Relaxation rate of a birth–death process with cooperatively repressed production

A count n = 0, 1, 2, … rises by one at rate b(n) = 50/(n² + 25) (cooperatively repressed production) and falls by one at rate d(n) = 0.25n + 40n/(n² + 4) (decay + substrate-inhibited removal). Bound the generator's gap Δ, with no cut-off on n.

Bounds are rounded outwards (lower ones down, upper ones up), and the constant B in Hardy's inequality is rounded up. Percentages come from the printed bounds.

For any observable f, the differences f(n+1) − f(n) decay under a tridiagonal matrix whose row n is −d(n), a(n) = b(n) + d(n+1), −b(n+1). Constants drop out, so its lowest level is Δ. A positive trial vector with successive ratios v(n) gives Chen's Barta-type bound Δ ≥ inf κ(n), κ = a(n) − d(n)/v(n−1) − b(n+1)v(n).
With v = 1, κ = (n⁸ + 4n⁷ − 96n⁶ + 98n⁵ − 5595n⁴ − 8682n³ − 67090n² − 56200n + 433000)/[4(n² + 25)(n² + 2n + 26)(n² + 4)(n² + 2n + 5)], and runs 433/52, 2.45, −0.266, −0.730, −0.634, −0.466, …. Its least value is at n = 3, and gives no bound.
With v = 3, κ runs 233/52, 4.501, 3.793, 3.485, 3.366, 3.325, 3.326, 3.352, …. Its least value is at n = 5, so Δ ≥ 3.32.

From π(n+1)/π(n) = b(n)/d(n+1), the equilibrium π runs 0.772, 0.187, 0.034, 0.0059, …, with median 0. Hardy's inequality gives Δ ≥ 1/(4B), where B is the largest product of a tail's probability and the resistance Σ1/(πb) between it and the median. From the unrounded π, the largest is 2.12×10⁻⁸ × 8582102 for n ≥ 9. So Δ ≥ 1/(4 × 0.182) ≥ 1.37.

To force κ ≥ x, take p(n) = b(n+1)v(n) from the pivots p(n) = a(n) − x − b(n)d(n)/p(n−1). Long values of b, d and a are shown to five digits, but used unrounded:
n | b | d | a | p at x = 3.44, rounded down | at 3.45, up
0 | 2 | 0 | 10.25 | 6.81 | 6.8
1 | 25/13 | 8.25 | 323/26 | 6.653 | 6.64
2 | 50/29 | 10.5 | 11.705 | 5.543 | 5.529
3 | 25/17 | 519/52 | 178/17 | 4.382 | 4.366
4 | 50/41 | 9 | 9.3661 | 3.421 | 3.403
5 | 1 | 945/116 | 8.5 | 2.678 | 2.657
6 | 50/61 | 7.5 | 7.8527 | 2.117 | 2.089
7 | 25/37 | 1491/212 | 4643/629 | 1.696 | 1.657
8 | 50/89 | 114/17 | 7.0471 | 1.385 | 1.324
9 | 25/53 | 441/68 | 6.8179 | 1.169 | 1.058
10 | 0.4 | 165/26 | 6.67 | – | 0.8207
11 | 25/73 | 6.27 | 6.5857 | – | 0.5194
12 | 50/169 | 231/37 | 6.5516 | – | −0.4546
As p(9) ≥ (14/5)b(10), continue with v = 14/5. Then κ(10 + j) − 3.44 is at least a ratio of polynomials with no negative coefficient, so Δ ≥ 3.44. The pivot −0.4546 shows that a finite block has a level at or below 3.45, so Δ ≤ 3.45.

The same two tests, with x optimized:
pivots kept | tail v | Δ ≥ | Δ ≤ | width over the best upper bound | seconds
2 | 3 | 3.32 | 7.21 | 113% | 0.5
5 | 3 | 3.32 | 4.43 | 32% | 0.4
7 | 3 | 3.351 | 3.82 | 14% | 0.4
9 | 3 | 3.435 | 3.56 | 3.6% | 0.4
11 | 27/10 | 3.4459 | 3.467 | 0.61% | 0.4
14 | 19/8 | 3.44697 | 3.44738 | 0.012% | 0.4
16 | 11/5 | 3.44698 | 3.44700 | <0.001% | 0.4

So 3.44698 ≤ Δ ≤ 3.44700, a width of under 0.001% of the upper bound. Hardy reaches 40% of that bound, and v = 3 reaches 96%. The test function n has ⟨b⟩/Var n ≈ 1.97/0.320, about 1.79 times that bound (uncertified).